Handy–Bessis bounds for the potential 8/r⁶ − 4/r + r⁴ (three dimensions, ℓ = 1)

A particle in three dimensions has H = ½p² + V(r), with V = 8/r⁶ − 4/r + r⁴ and ħ = m = 1. Its angular momentum is ℓ = 1. Bound the lowest level of this sector, E₀.

Bounds, including derived ones, are rounded outwards (lower ones down, upper ones up). Widths and widening factors come from the printed numbers.

The reduced radial function u obeys −0.5u″ + Uu = Eu, with U = 8r⁻⁶ + r⁻² − 4r⁻¹ + r⁴, and vanishes at the origin faster than any power. The lowest state has no node, so μₜ = ∫rᵗu dr are the moments of a positive measure. For a test function h, (H − E)h = R with
  R = −0.5h″ + (r⁴ − 4r⁻¹ + r⁻² + 8r⁻⁶ − E)h.
At E = E₀, ∫Ru dr = 0. Taking h = rᵗ for any integer t gives
  μₜ₊₄ − Eμₜ − 4μₜ₋₁ − 0.5(t + 1)(t − 2)μₜ₋₂ + 8μₜ₋₆ = 0
With μ₀ = 1, in terms of E, μ₁, μ₋₁, μ₂, μ₋₂, μ₃, μ₋₃, μ₄, μ₋₄ and μ₅,
  μ₋₆ = 0.125E + 0.5μ₋₁ − 0.125μ₋₂ − 0.125μ₄
  μ₋₇ = 0.125Eμ₋₁ + 0.5μ₋₂ − 0.125μ₃
  μ₋₅ = 0.5 + 0.125Eμ₁ − 0.125μ₋₁ − 0.125μ₅
  μ₋₈ = −0.125μ₂ + 0.125Eμ₋₂ + 0.5μ₋₃ + 0.25μ₋₄

Their Hankel matrix must be positive, also when weighted by r. Where that fails, some h has R > 0, which the integral above forbids at E₀. At E = 4,
  h = r² − 6r + 12.5 − 10.3r⁻¹ + 3r⁻²
  h″ = 2 − 20.6r⁻³ + 18r⁻⁴
  R = r⁶ − 6r⁵ + 12.5r⁴ − 10.3r³ − r² + 20r − 26 − 14.8r⁻¹ + 41.7r⁻² − 12r⁻³ + 2r⁻⁴ − 48r⁻⁵ + 100r⁻⁶ − 82.4r⁻⁷ + 24r⁻⁸
R is positive for r > 0, with minimum 0.052 at r ≈ 1.34. As h > 0 too, the local energy E + R/h exceeds E, and E₀ > 4 (Barta).
At E = 5,
  h = r³ − 6r² + 13.6r − 14.87 + 8.86r⁻¹ − 3r⁻² + 0.5r⁻³
  h″ = 6r − 12 + 17.72r⁻³ − 18r⁻⁴ + 6r⁻⁵
  R = r⁷ − 6r⁶ + 13.6r⁵ − 14.87r⁴ + 3.86r³ + 23r² − 45.5r + 19.95 + 28.78r⁻¹ − 35.31r⁻² + 17.5r⁻³ − 44r⁻⁴ + 106.3r⁻⁵ − 118.96r⁻⁶ + 70.88r⁻⁷ − 24r⁻⁸ + 4r⁻⁹
R is positive for r > 0, with minimum 0.0097 at r ≈ 1.31. Also h > 0, so E₀ > 5.
At E = 11,
  h = r³ − 11.4r² + 49.2r − 100.86 + 103.3r⁻¹ − 51.4r⁻² + 10r⁻³
  h″ = 6r − 22.8 + 206.6r⁻³ − 308.4r⁻⁴ + 120r⁻⁵
  R = r⁷ − 11.4r⁶ + 49.2r⁵ − 100.86r⁴ + 92.3r³ + 70r² − 487.6r + 912.66 − 683.66r⁻¹ + 51.34r⁻² + 103.6r⁻³ − 28.4r⁻⁴ + 343.6r⁻⁵ − 806.88r⁻⁶ + 826.4r⁻⁷ − 411.2r⁻⁸ + 80r⁻⁹
R is positive for r > 0, with minimum 0.016 at r ≈ 1.90. Here h changes sign at r ≈ 0.858 and 2.01. Kept only where h < 0, so that hR < 0, the test function is a trial state of energy below E, so E₀ < 11.
At E = 7,
  h = r⁴ − 9.3r³ + 35.5r² − 72.12r + 85.2604 − 60.674r⁻¹ + 25.7r⁻² − 6r⁻³ + 0.6r⁻⁴
  h″ = 12r² − 55.8r + 71 − 121.348r⁻³ + 154.2r⁻⁴ − 72r⁻⁵ + 12r⁻⁶
  R = r⁸ − 9.3r⁷ + 35.5r⁶ − 72.12r⁵ + 78.2604r⁴ + 0.426r³ − 190.6r² + 375.44r − 307.7428 + 11.5564r⁻¹ + 156.0564r⁻² − 135.2r⁻³ + 252.4r⁻⁴ − 549.36r⁻⁵ + 676.6832r⁻⁶ − 485.392r⁻⁷ + 205.6r⁻⁸ − 48r⁻⁹ + 4.8r⁻¹⁰
R is positive for r > 0, with minimum 2.7×10⁻⁴ at r ≈ 1.60. Here h changes sign at r ≈ 0.695 and 2.06, so E₀ < 7.
The table has the best bounds found as more moments are used, each with an exactly checked h. Diagonalization guides the search for E. The interval's width is relative to the first excitation energy in this sector, E₁ − E₀ ≈ 8.90.

moments | matrix size | E₀ | width | seconds
r⁻⁶ to r⁴ | 6 | ≥ 1.9 | — | 0.02
r⁻⁷ to r⁵ | 7 | ≥ 1.9 | — | 0.03
r⁻⁸ to r⁶ | 8 | ≥ 4.6 | — | 0.04
r⁻⁹ to r⁷ | 9 | [5.3, 9.8] | 0.51 | 0.05
r⁻¹¹ to r⁹ | 11 | [6.42, 6.82] | 0.045 | 0.08
r⁻¹³ to r¹¹ | 13 | [6.471, 6.506] | 0.0039 | 0.1
r⁻¹⁵ to r¹³ | 15 | [6.4879, 6.4909] | 3.4×10⁻⁴ | 0.2
r⁻¹⁷ to r¹⁵ | 17 | [6.49005, 6.49036] | 3.5×10⁻⁵ | 0.3
r⁻²¹ to r¹⁹ | 21 | [6.4901155, 6.4901178] | 2.6×10⁻⁷ | 0.7

With moments from r⁻¹¹ to r⁹: leaving out the matrix weighted by r widens the interval to [5.8, 6.91], by a factor of 2.8.

E₀ is concave in the coefficient of r⁻¹ in V, with slope ⟨r⁻¹⟩. The same method gives E₀ ≥ 5.7382485 at −5 and E₀ ≥ 7.2383512 at −3. The chords to E₀ ≤ 6.4901178 at −4 put ⟨r⁻¹⟩ in [0.7482, 0.7519], and diagonalization gives 0.7500.

Let E* be the lowest level for ℓ = 2. With test functions h,
  R = −0.5h″ + (r⁴ − 4r⁻¹ + 3r⁻² + 8r⁻⁶ − E)h
  μₜ₊₄ − Eμₜ − 4μₜ₋₁ − 0.5(t + 2)(t − 3)μₜ₋₂ + 8μₜ₋₆ = 0
  μ₋₆ = 0.125E + 0.5μ₋₁ − 0.375μ₋₂ − 0.125μ₄
  μ₋₇ = 0.125Eμ₋₁ + 0.5μ₋₂ − 0.125μ₃ − 0.25μ₋₃
  μ₋₅ = 0.5 + 0.125Eμ₁ − 0.375μ₋₁ − 0.125μ₅
At E = 5,
  h = r² − 7r + 16.43 − 14r⁻¹ + 4r⁻²
  h″ = 2 − 28r⁻³ + 24r⁻⁴
  R = r⁶ − 7r⁵ + 16.43r⁴ − 14r³ − r² + 31r − 52.15 − 16.72r⁻¹ + 85.29r⁻² − 44r⁻³ + 8r⁻⁴ − 56r⁻⁵ + 131.44r⁻⁶ − 112r⁻⁷ + 32r⁻⁸
R is positive for r > 0, with minimum 0.028 at r ≈ 1.35. Also h > 0, so E* > 5.
At E = 13,
  h = r³ − 12r² + 53.6r − 111.1 + 112.2r⁻¹ − 54r⁻² + 10r⁻³
  h″ = 6r − 24 + 224.4r⁻³ − 324r⁻⁴ + 120r⁻⁵
  R = r⁷ − 12r⁶ + 53.6r⁵ − 111.1r⁴ + 99.2r³ + 98r² − 638.8r + 1205.9 − 853.4r⁻¹ − 80.1r⁻² + 318.4r⁻³ − 136r⁻⁴ + 398.8r⁻⁵ − 888.8r⁻⁶ + 897.6r⁻⁷ − 432r⁻⁸ + 80r⁻⁹
R is positive for r > 0, with minimum 0.057 at r ≈ 1.95. Here h changes sign at r ≈ 0.814 and 2.04, so E* < 13.
Moments from r⁻²¹ to r¹⁹ put E* in [7.6330770, 7.6330800], and E* − E₀ in [1.1429592, 1.1429645].